Rotational levels of ¹¹⁵In⁷⁹Br up to J = 80

For the ¹Σ⁺ state of ¹¹⁵In⁷⁹Br, let ρ = r/(2.564 Å) > 0 be the scaled bond length and z = 1 − 1/ρ. At rotational quantum number J, in cm⁻¹,

H_J = 0.05481(−d²/dρ² + J(J + 1)/ρ²) + V, V = 226000z² − 285000z³ − 89000z⁴ − 1363000z⁵ + 16000000z⁶.

The constant B = 0.05481 belongs to the reduced mass 46.785 u. V was fitted to CCSD(T)/def2-TZVPP energies from 2.37 to 2.92 Å (rms error 0.7 cm⁻¹ about its unrounded minimum) and made to keep a single well outside that range; the rounded numbers define H_J.

Bound the lowest eigenvalue E(J) for J ≤ 80, and the rotational constant B₀ = 0.05481⟨1/ρ²⟩ of the J = 0 state. All claims are about this model, not about experiment.

Bounds, including the coefficients of linear ones, the range of B₀'s percentage change and any figure marked "at least", are rounded outwards (lower ones down, upper ones up). Gaps and percentages come from the printed numbers.

By Sturm's theorem V ≥ 180060z² for all z < 1. The right side is Kratzer's potential, 180060/ρ² − 360120/ρ + 180060. Its 1/ρ² term joins the centrifugal one, leaving a Coulomb problem at any J. With g = 180060/0.05481 = 3285166.94 and n = ½ + √(g + (J + ½)²),

E(J) ≥ 180060·(1 − g/n²).

At J = 0, n = 1813.003018 and E ≥ 99.3; at J = 80, n = 1814.789721 and E ≥ 453.4. The curve 180000z², also under V and with its own g = 3284072.25, gives a lower bound β on the next level when n is raised by 1.

Trial functions ρ^p exp(−bρ) have rational moments. For J = 0 take p = 2031.95 and b = 2030, so that (4063.9 − k)⟨zᵏ⁺¹⟩ = (3.9 − 2k)⟨zᵏ⟩ + k⟨zᵏ⁻¹⟩ and ⟨z⟩ = 0.000960, ⟨z²⟩ = 0.000246578, ⟨z³⟩ = 4.665×10⁻⁷, ⟨z⁴⟩ = 1.82×10⁻⁷, ⟨z⁵⟩ = 2.76×10⁻¹⁰ and ⟨z⁶⟩ = 2.24×10⁻¹⁰. The kinetic energy is 0.05481·2030²/4062.9 = 55.5924 and ⟨V⟩ = 55.7267 − 0.1329 − 0.0162 − 0.0004 + 0.0036. The sum ε, rounded up below, is an upper bound, and with the variance σ² Temple's lower bound is ε − σ²/(β − ε).

J | Kratzer's bound | p | b | ε | σ² | β | Temple's bound
0 | 99.3 | 2031.95 | 2030 | 111.174 | 7.44 | 297.6 | 111.133
20 | 122.3 | 2029.16 | 2027 | 134.153 | 7.47 | 320.5 | 134.112
40 | 189.0 | 2028.8 | 2026 | 200.876 | 7.48 | 387.2 | 200.835
60 | 299.5 | 2026.75 | 2023 | 311.264 | 7.47 | 497.5 | 311.223
80 | 453.4 | 2025.1 | 2020 | 465.188 | 7.48 | 651.2 | 465.147

At J = 80 the gap between the bounds, relative to the rotational energy 354.0, is 3.3% with Kratzer's curve (200 ms) and 0.012% with Temple's (60 ms, given β). Mixing in the powers ρ^(p−2) to ρ^(p+2) gives [465.176503, 465.176515], or 3.4×10⁻⁶% (4 ms, given β, p and b), and with ρ^(p−4) to ρ^(p+4) the gap is 2.8×10⁻⁷% (5 ms). Those nine functions give 111.161979 ≤ E(0) ≤ 111.161980, 134.141239 ≤ E(20) ≤ 134.141240, 200.863899 ≤ E(40) ≤ 200.863900, 311.252026 ≤ E(60) ≤ 311.252027 and 465.176512 ≤ E(80) ≤ 465.176513.

H_J is linear in λ = J(J + 1), so E is a minimum of linear functions and concave in λ. It lies above the chord from λ = 0 to 6480, and below the line given by the J = 0 trial function, whose ⟨1/ρ²⟩ is 4060²/(4063.9·4062.9). For all 81 values of J at once,

111.161 + 0.0546318λ ≤ E(J) ≤ 111.174 + 0.0547184λ.

At J = 40 (λ = 1640) this reads 200.757152 ≤ E ≤ 200.912176. The chord loses 0.11 there, against 12 for Kratzer's curve.

B₀ is the slope at λ = 0, so it lies between the slopes of the chords on either side. The operator is just as well defined for the unphysical λ = ±¼. Thirteen functions give E ≥ 111.14830022872 at λ = −¼, E ≤ 111.16197975738 at 0 and E ≥ 111.17565928435 at ¼, so 0.0547181078 ≤ B₀ ≤ 0.0547181147. Zero-point motion thus changes the rotational constant of ¹¹⁵In⁷⁹Br by −0.1677% to −0.1676%. Dunham's first-order estimate, with ω = 2√(0.05481·226000) and a₁ = −285000/226000 − 2, is B + 3B²(1 + a₁)/ω = 0.054718454, too high by at least 3.3×10⁻⁷.

Concavity also makes the rigid rotor E(0) + B₀λ an upper bound. Its certified excess, beside the usual centrifugal estimate (0.05481²/226000)λ², is:

J | excess | estimate
20 | [0.0023442, 0.0023492] | 0.00234482
40 | [0.035775, 0.035790] | 0.0357519
60 | [0.178226, 0.178254] | 0.178063
80 | [0.558804, 0.558852] | 0.558163

At J = 80 the estimate is too low by at least 0.00064.

Gaps and ratios use the printed bounds unless stated. Intermediate decimals and uncertified values are each rounded from full precision.